The ground-state spin of Fe₆Mn₆ as a 12-site fragment of the face-centred cubic lattice

Sites 1…5, 7 are Fe³⁺ (s = 5/2); sites 6, 8…12 are Mn²⁺ (s = 5/2). H = Σ J Sᵢ·Sⱼ over 24 bonds (model values, cm⁻¹):
J = 20 on 1–2, 1–3, 1–5, 1–6, 2–4, 3–4, 4–6, 4–7
J = 4 on 2–6, 3–6, 5–8, 7–11
J = 2 on 8–9, 8–10, 9–11, 10–11
J = 1 on 6–8, 6–9, 6–10, 6–11, 8–12, 9–12, 10–12, 11–12
Without diagonalizing, which total spin from 0 to 30 has the least energy E(S)? M is the total Sᶻ.

Bounds, including those in the coupled state's steps, are rounded outwards (lower ones down, upper ones up) unless marked “about”. Differences and the percentage come from the printed bounds.

Lieb–Mattis fails on the loop 1–2–6–1, with its 3 antiferromagnetic bonds. A best collinear state turns 2, 3, 5, 6, 7, 9, 10 down and frustrates 2–6, 3–6, 6–9, 6–10, 8–12, 11–12, for an energy −1200 + 2×75 = −1050 and |M| = 5. Others tie with it at |M| = 10.

S(A) sums the spins on the sites A, and a ⊗ b → c gives the sizes of two spins and of their sum. In a coupled state Sᵢ acts as gᵢS(A) (projection theorem), with g = 1 at first. Joining A to B adds the energy K times the product S(A)·S(B), where K = Σ J gᵢgⱼ over the bonds between them:
  Align S(2,3,6,7) to 10: g = 1/4, inner bonds 2×4×6.25 = 50.
  Align S(8,11) to 5: g = 1/2.
  Align S(9,10) to 5: g = 1/2.
  S(9,10) with S₁₂, 5 ⊗ 5/2 → 9/2: product (24.75 − 30 − 8.75)/2 = −7, K = 2×1×(1/2) = 1, energy −7; g scales by (30 − 7)/24.75 = 92/99 and 7/99.
  S(2,3,6,7) with S₄, 10 ⊗ 5/2 → 15/2: product (63.75 − 110 − 8.75)/2 = −27.5, K = 4×20×(1/4) = 20, energy −550; g scales by (110 − 27.5)/63.75 = 22/17 and −5/17.
  S(2,3,4,6,7) with S₅, 15/2 ⊗ 5/2 → 10: product (110 − 63.75 − 8.75)/2 = 18.75, K = 0, energy 0; g scales by (63.75 + 18.75)/110 = 3/4 and 1/4.
  S₁ with S(2…7), 5/2 ⊗ 10 → 15/2: product (63.75 − 8.75 − 110)/2 = −27.5, K = 3×20×(33/136) + 20×(1/4) = 665/34, energy −36575/68; g scales by (8.75 − 27.5)/63.75 = −5/17 and 22/17.
  S(1…7) with S(9,10,12), 15/2 ⊗ 9/2 → 12: product (156 − 63.75 − 24.75)/2 = 33.75, K = 2×1×(363/1156)×(46/99) = 253/867, energy < 9.849; g scales by (63.75 + 33.75)/156 = 5/8 and 3/8.
  S(1…7,9,10,12) with S(8,11), 12 ⊗ 5 → 7: product (56 − 156 − 30)/2 = −65, K = 4×(55/272)×(1/2) + 2×1×(1815/9248)×(1/2) + 4×(1815/9248)×(1/2) + 4×2×(23/132)×(1/2) + 2×1×(7/264)×(1/2) > 1.71667, energy < −111.583.
So min E ≤ 50 − 7 − 550 − 36575/68 + 9.849 − 111.583 < −1146.6, with S = 7. A matrix-product state certifies E(7) ≤ −1157.9. Any sector with a lower bound above that is out.

Split H − 22M into solvable pieces, whose minima add up to a lower bound. M′ is a piece's own M:
  4 S₅·S₈ − 8M′ is least at 5/2 ⊗ 5/2 → 1: 4×(−7.75) − 8×1 = −39; likewise S₇·S₁₁
  2 S₁·S(2,5) − 7M′ is least at 5/2 ⊗ 5 → 5/2: 2×(−15) − 7×(5/2) = −47.5; likewise S₁·S(3,5), S₄·S(2,7) and S₄·S(3,7)
  16 S₁·S(2,3,5,6) is least at 5/2 ⊗ 10 → 15/2: 16×(−27.5) = −440; likewise S₄·S(2,3,6,7)
  S₈·S(9,10) − 5.5M′ is least at 5/2 ⊗ 5 → 9/2: −7 − 5.5×(9/2) = −31.75; likewise S₁₁·S(9,10)
  S(1,2,6)² − 4M′ is least at spin 3/2: 3.75 − 4×(3/2) = −2.25; likewise S(1,3,6)², S(2,4,6)² and S(3,4,6)²
  0.25 S(6,8,9)² − 1.5M′ is least at spin 5/2: 0.25×8.75 − 1.5×(5/2) = −1.5625; likewise S(6,8,10)², S(6,9,11)² and S(6,10,11)²
  0.25 S(8,9,12)² − 2.75M′ is least at spin 9/2: 0.25×24.75 − 2.75×(9/2) = −6.1875; likewise S(8,10,12)², S(9,11,12)² and S(10,11,12)²
Bonds in several pieces get their full J: 16 + 2×2 = 20 on 1–2, 1–5, 1–6; 2×2 = 4 on 2–6; 2×0.5 = 1 on 6–8, 6–9, 8–12, 9–12; 1 + 2×0.5 = 2 on 8–9 (and bonds equivalent by symmetry). The pieces' fields total 2×7 + 2×4 = 22 on 1, 2, 3, 4; 8 + 2×7 = 22 on 5, 7; 4×4 + 4×1.5 = 22 on 6; 8 + 5.5 + 2×2.75 + 2×1.5 = 22 on 8, 11; 2×5.5 + 2×2.75 + 2×1.5 = 19.5 on 9, 10; 4×2.75 = 11 on 12. The field missing on single spins costs at most 2×2.5×(5/2) + 11×(5/2) = 40. Subtract the squares' s(s+1) terms, 157.5. The sum is −2×39 − 4×47.5 − 2×440 − 2×31.75 − 4×2.25 − 4×1.5625 − 4×6.1875 − 40 − 157.5 = −1449, so at M = S, E(S) ≥ −1449 + 22S. That reaches −1157.9 at S ≈ 13.23, and excludes S ≥ 14.

A moment bound minimizes ⟨H⟩ requiring only ⟨O†O⟩ ≥ 0 for spin polynomials O of a given degree (at degree 3, scalars and vectors on connected sites), and that S² acts as S(S+1) in the moments used. Optimality adds two facts about a sector's lowest state: ⟨[H, Sᵢ·Sⱼ×Sₖ]⟩ = 0, and ⟨[O, [H, O]]⟩ ≥ 0 for O = Σ c Sᵢ·Sⱼ. Certified bounds on E(S) (costs are for S = 7), with a dash where one wasn't run:
S | multiplets | degree 1 (29 moments, <0.1 s) ≥ | degree 2 (690, 0.7 s) ≥ | + optimality (690, 1 s) ≥ | + degree 3 (4296, 26 s) ≥ | trial ≤
0 | 1,949,156 | −1418.4 | −1119.9 | – | – | –
1 | 5,696,691 | −1433.6 | −1129.3 | – | – | –
2 | 9,010,561 | −1443.5 | −1137.6 | – | – | –
3 | 1.2×10⁷ | −1452.3 | −1145.0 | – | – | –
4 | 1.3×10⁷ | −1460.2 | −1151.5 | – | – | –
5 | 1.4×10⁷ | −1467.2 | −1157.1 | – | – | –
6 | 1.5×10⁷ | −1471.0 | −1158.1 | −1158.0 | −1157.6 | −1157.5
7 | 1.4×10⁷ | −1472.4 | −1158.5 | −1158.4 | −1158.0 | −1157.9
8 | 1.3×10⁷ | −1473.2 | −1158.2 | −1158.1 | −1157.7 | −1157.6
9 | 1.1×10⁷ | −1473.3 | −1157.0 | – | – | –
10 | 9,383,451 | −1472.5 | −1154.8 | – | – | –
11 | 7,582,366 | −1470.8 | −1137.6 | – | – | –
12 | 5,891,666 | −1457.4 | −1118.7 | – | – | –
13 | 4,401,891 | −1436.7 | −1098.0 | – | – | –
The spins not listed are already excluded.

Degree 1 removes none; degree 2 removes S = 0 to 5 and 9 to 13; optimality removes none; degree 3 removes S = 6 and 8. E(7) is enclosed to 0.1 cm⁻¹ (0.0086% of 1157.9). So the ground state has S = 7, and not the collinear 5 or 10. The lowest level of another spin lies between −1157.7 + 1157.9 = 0.2 and −1157.6 + 1158 = 0.4 cm⁻¹ higher. In H − hM, no higher spin crosses before h = 0.2 cm⁻¹, about 0.21 T at g = 2 (0.9337 cm⁻¹ per tesla).

Uncertified mean ⟨Sᶻᵢ⟩ at M = S = 7 in the last relaxation (trial state in brackets): −2.06 (−2.06) on {1,4}, 2.24 (2.24) on {2,3}, 2.26 (2.26) on {5,7}, 2.22 (2.22) on {6}, −2.12 (−2.12) on {8,11}, 1.87 (1.88) on {9,10}, 0.40 (0.40) on {12}. Over all sites they add up to M, apart from rounding.